A sum of squares for two coupled anharmonic coordinates

(a) A particle in two dimensions has H = −∇² + V with V = x⁴/2 + 4x²y² + 4y⁴ + x²y/4 (ħ²/2m = 1). E₀ is its lowest energy. Enclose E₀ between a sum of squares and a Gaussian.
(b) As in (a), with V = x⁴/2 + 4x²y² + 4y⁴ + 4x²y.

Bounds are rounded outwards (lower ones down, upper ones up). Gaps and percentages come from the rounded numbers as printed.

(a) For any real vector field W, H = ΣAᵢ†Aᵢ + U with Aᵢ = ∂ᵢ + Wᵢ and U = V + div W − |W|². So E₀ ≥ min U.

W = (x, y) has div W = 2 and |W|² = x² + y², so
  U = x⁴/2 + 4x²y² + 4y⁴ + x²y/4 − x² − y² + 2
    = (1/2)(x² + 2y² + y/4 − 1)² + 2(y² − y/8)² + 2x²y² + (15/16)(y + 2/15)² + 89/60
and E₀ ≥ 89/60 > 1.48.

W = (x, 7y/4) has div W = 11/4 and |W|² = x² + 49y²/16, so
  U = x⁴/2 + 4x²y² + 4y⁴ + x²y/4 − x² − 49y²/16 + 11/4
    = (1/2)(x² + 5y²/2 − 21/20)² + (7/8)(y² − 1/4)² + (3/2)(xy + x/12)² + 19x²/480 + 6861/3200
and E₀ ≥ 6861/3200 > 2.14.

Upper bound. Let ψ² be Gaussian with variances (α, β) and mean (0, y₀), so that its kinetic energy is 1/(4α) + 1/(4β). Here ⟨V⟩ = 3α²/2 + 4y₀²α + 4αβ + 4y₀⁴ + 24y₀²β + 12β² + y₀α/4. With α = 2/5, β = 1/5 and y₀ = 0, E₀ ≤ (5/8 + 5/4) + (6/25 + 8/25 + 12/25) = 583/200 < 2.92.

So 2.14 ≤ E₀ ≤ 2.92, a gap of 27% of the zero-point energy. Numerically (uncertified) E₀ ≈ 2.861. On the same scale the lower bounds 1.48 and 2.14 miss it by 48% and 25%, and the upper by 2.1%.

(b) W = (x/2, y/2) has div W = 1 and |W|² = x²/4 + y²/4, so
  U = x⁴/2 + 4x²y² + 4y⁴ + 4x²y − x²/4 − y²/4 + 1
    = (1/2)(x² − 5/4)² + 4(y² − 5/32)² + 4(xy + x/2)² + y² + 31/256
and E₀ ≥ 31/256 > 0.12.

W = (x/2, 3y/2) has div W = 2 and |W|² = x²/4 + 9y²/4, so
  U = x⁴/2 + 4x²y² + 4y⁴ + 4x²y − x²/4 − 9y²/4 + 2
    = (1/2)(x² − 5/4)² + 4(y² − 9/32)² + 4(xy + x/2)² + 231/256
and E₀ ≥ 231/256 > 0.90.

W = (x/2, 3y/2 + 1/4) has div W = 2 and |W|² = x²/4 + 9y²/4 + 3y/4 + 1/16, so
  U = x⁴/2 + 4x²y² + 4y⁴ + 4x²y − x²/4 − 9y²/4 − 3y/4 + 31/16
    = (1/2)(x² + y² + y − 1)² + (7/2)(y² − y/7 − 2/7)² + 3(xy + x/2)² + (5/28)(y − 1/10)² + 23/20
and E₀ ≥ 23/20 = 1.15.

W = (3x/4, x²/2 + 2y) has div W = 11/4 and |W|² = x⁴/4 + 2x²y + 9x²/16 + 4y², so
  U = x⁴/4 + 4x²y² + 4y⁴ + 2x²y − 9x²/16 − 4y² + 11/4
    = (1/4)(x² + 4y² − 17/8)² + 2(xy + x/2)² + y²/4 + 415/256
and E₀ ≥ 415/256 > 1.62.

Upper bound. Here ⟨V⟩ = 3α²/2 + 4y₀²α + 4αβ + 4y₀⁴ + 24y₀²β + 12β² + 4y₀α. With α = 2/5, β = 1/5 and y₀ = −1/5, E₀ ≤ (5/8 + 5/4) + (6/25 + 48/125 + 424/625 − 8/25) = 14287/5000 < 2.86.

So 1.62 ≤ E₀ ≤ 2.86, a gap of 40% of the zero-point energy (3.07). Numerically (uncertified) E₀ ≈ 2.710. On the same scale the lower bounds 0.12, 0.90, 1.15 and 1.62 miss it by 84%, 59%, 51% and 36%, and the upper by 4.9%.